9 repelling beads joined by 8 springs into a tree

Classical beads a to i move in three dimensions. Each of the springs ab, bc, bh, bi, cd, cg, de, df has the energy r²/2, and each of the 36 pairs of beads adds 1/r, r being their distance. Springs can cross. Enclose the lowest energy E₀.

Bounds are rounded outwards (lower ones down, upper ones up), the best c down, and energies in other dimensions up. Unless stated otherwise, gaps come from the printed bounds.

For any w > 0, 1/r ≥ m(w) − wr²/2 with m = (3/2)w^(1/3), and equality at w = 1/r³. Giving each pair a weight w leaves Σ m(w) plus a quadratic form in the positions, with the matrix Ω = L − L(w), where L is the springs' graph Laplacian and L(w) that of the weights. So Ω ⪰ 0 proves E₀ ≥ Σ m(w).

Equal weights. The degrees are 1, 4, 3, 3, 1, 1, 1, 1, 1, and det(λ − L) = λ(λ − 1)³(λ⁵ − 13λ⁴ + 58λ³ − 102λ² + 59λ − 9). Its lowest nonzero root, 0.2377, must cover the eigenvalue 9w of L(w), so w = 0.02641 (rounded down) and E₀ ≥ 16.08.

Paths. There are 8, 12, 10, 6 pairs at graph distances D = 1, 2, 3, 4. Try w = c/D³. By Cauchy–Schwarz a pair's r² is at most D times the sum of r² along a shortest path, so it loads each spring there by c/D², shared equally among such paths. The loads, divided by c, are
bc: 1 + 5/4 + 8/9 + 6/16 = 3.5139
cd: 1 + 4/4 + 7/9 + 6/16 = 3.1528
ab bh bi: 1 + 3/4 + 2/9 + 2/16 = 2.0972
cg: 1 + 2/4 + 5/9 = 2.0556
de df: 1 + 2/4 + 2/9 + 3/16 = 1.9097
Loads up to 1 keep Ω ⪰ 0, so c ≈ 0.2846. The unrounded c gives m ≈ 0.9866, 0.4933, 0.3289, 0.2467 and E₀ ≥ 18.58. Testing Ω directly allows c = 0.3932, for 20.69.

Free weights. E is convex in the Gram matrix of the beads, so its minimum in 8 dimensions is easy to find, and its unrounded distances give the best w, here rounded down.
pairs | D | r | w | m | r in 3D
ab bh bi | 1 | 1.291 | 0.464 | 1.1613 | 1.29
bc | 1 | 1.731 | 0.192 | 0.8653 | 1.74
cd | 1 | 1.615 | 0.237 | 0.9283 | 1.62
cg | 1 | 1.229 | 0.539 | 1.2207 | 1.22
de df | 1 | 1.237 | 0.528 | 1.2124 | 1.24
ac ch ci | 2 | 2.631 | 0.0549 | 0.5701 | 2.64–2.65
ah ai hi | 2 | 1.929 | 0.139 | 0.7770 | 1.91–1.94
bd | 2 | 3.206 | 0.0303 | 0.4676 | 3.22
bg | 2 | 2.456 | 0.0675 | 0.6107 | 2.47
ce cf | 2 | 2.622 | 0.0554 | 0.5718 | 2.62
dg | 2 | 2.226 | 0.0906 | 0.6737 | 2.20
ef | 2 | 1.801 | 0.171 | 0.8326 | 1.80
ad dh di | 3 | 3.998 | 0.0156 | 0.3748 | 3.79–4.13
ag gh gi | 3 | 3.243 | 0.0293 | 0.4624 | 3.06–3.63
be bf | 3 | 4.128 | 0.0142 | 0.3632 | 4.14
eg fg | 3 | 3.100 | 0.0335 | 0.4835 | 3.08
ae af eh ei fh fi | 4 | 4.867 | 0.00867 | 0.3082 | 4.60–5.20
Ω has the diagonal 0.141, 2.29, 1.757, 1.539, 0.172, 0.172, 0.148, 0.141, 0.141, and exact elimination finds only the positive pivots 0.141, 0.250, 0.301, 0.483, 0.0006, 0.0005, 0.0005, 0.0009. So E₀ ≥ 22.746. Weights of 14 digits (0.01 s) give 22.757, and with the best of 150 descents in 3D,
22.757 ≤ E₀ ≤ 22.774.

Relative to the upper bound, the gap is 29% with equal weights, 18% with paths, 9.2% with the best c and 0.075% with free weights. The relaxed optimum spans 5 dimensions (numerically), with Σx² = 31.5, 3.15, 1.86, 1.86, 1.62 along its principal axes. The trial has Σx² = 32.0, 4.78, 3.50. Of the gap, from unrounded values, 0.4% is the quadratic form Ω, and the tangents lose 99.6%, led by the rows of ag (56.8%), ae (28.5%) and ad (11.5%). The best energies found in 1D (26.090) and in 2D (22.980) obey the same bound.